A particle in a convex heptagon

The vertices are A(0, 0), B(4, 0), C(6, 1), D(6, 3), E(4, 6), F(1, 4) and G(0, 2). Bound the lowest eigenvalue λ of the continuum −∇² with hard walls.

Bounds are rounded outwards (lower ones down, upper ones up), and mean energies are rounded up. Gaps and errors come from the printed bounds.

Each side has a linear function d that vanishes on it, and a point's distance from it is d/|∇d|.

side | function | length | value at (3, 2) | length/distance
AB | d₁ = y | 4 | 2 | 2
BC | d₂ = 2y + 4 − x | √5 | 5 | 1
CD | d₃ = 6 − x | 2 | 3 | 2/3
DE | d₄ = 24 − 3x − 2y | √13 | 11 | 13/11
EF | d₅ = 2x + 10 − 3y | √13 | 10 | 13/10
FG | d₆ = 2x + 2 − y | √5 | 6 | 5/6
GA | d₇ = x | 2 | 3 | 2/3

The area is S = 26, the perimeter P = 19.683, and the last column adds up to Q = 7.6485. As 13d₁ + 2d₄ + 3d₅ = 78, the inradius is R ≤ 78/(13 + 2√13 + 3√13) ≤ 2.514. With j = 2.4048255… the first zero of J₀, the classical inequalities for convex regions give:

name | inequality | bound
Hersch | λ ≥ (π/2R)² | 0.3903
Makai | λ ≥ (πP/4S)² | 0.3535
Faber–Krahn | λ ≥ πj²/S | 0.6987
Pólya–Szegő | λ ≤ j²Q/2S | 0.8507
Pólya | λ ≤ (πP/2S)² | 1.415

Next, |∇ψ|² = (1/10)(∂xψ − 3∂yψ)² + (1/10)(3∂xψ + ∂yψ)². The longest chords in these directions are (12/7)×(1, −3) (between E and (40/7, 6/7)) and 2×(3, 1) (between D and (0, 1)). On a chord t×v, the squared derivative along v costs at least π²/t², so λ ≥ π²(49/1440 + 1/40) ≥ 0.5825.

Barta's bound is the infimum of −∇²φ/φ for a positive φ. With φ = d₁^0.55 d₂^0.5 d₃^0.6 d₄^0.45 d₅^0.85 d₆^0.1 d₇^0.75 that ratio is

0.2475/d₁² + 1.25/d₂² + 0.24/d₃² + 3.2175/d₄² + 1.6575/d₅² + 0.45/d₆² + 0.1875/d₇² − 1.1/(d₁d₂) + 0.99/(d₁d₄) + 2.805/(d₁d₅) + 0.11/(d₁d₆) − 0.6/(d₂d₃) + 0.45/(d₂d₄) + 6.8/(d₂d₅) + 0.4/(d₂d₆) + 0.75/(d₂d₇) − 1.62/(d₃d₄) + 2.04/(d₃d₅) + 0.24/(d₃d₆) + 0.9/(d₃d₇) + 0.36/(d₄d₆) + 2.025/(d₄d₇) − 1.19/(d₅d₆) − 2.55/(d₅d₇) − 0.3/(d₆d₇).

Exact Bernstein coefficients on 21 triangles show it to be at least 0.529. At (3, 2.5), where d = (2.5, 6, 3, 10, 8.5, 5.5, 3), it is 0.5303. This bound is below Faber–Krahn's.

Crouzeix–Raviart elements prove λ₂ ≥ 1.69, so Temple's bound is mean − variance/(1.69 − mean). The trial states are d₁d₂d₃d₄d₅d₆d₇ times a polynomial. The mean energy and variance below belong to the polynomial that is best for Temple, and Rayleigh's upper bound has its own.

degree | terms | mean | variance | Temple | Rayleigh | gap/Rayleigh | time
0 | 1 | 0.8212 | 0.4168 | 0.3414 | 0.8212 | 58% | 9 ms
1 | 3 | 0.8433 | 0.4151 | 0.3530 | 0.8186 | 57% | 10 ms
2 | 6 | 0.8266 | 0.3844 | 0.3813 | 0.7760 | 51% | 10 ms
4 | 15 | 0.83808 | 0.31043 | 0.4736 | 0.7606 | 38% | 20 ms
6 | 28 | 0.83132 | 0.2602 | 0.5282 | 0.7558 | 30% | 30 ms
8 | 45 | 0.8242 | 0.2226 | 0.5670 | 0.7541 | 25% | 60 ms

Lehmann–Goerisch with 931 quintic finite-element functions gives 0.7525443 ≤ λ ≤ 0.7525447. Measured from the latter, Temple's error at degree 8 is about 120 times Rayleigh's. At G, with 153.4°, ψ grows as r^1.17, but these polynomials as r².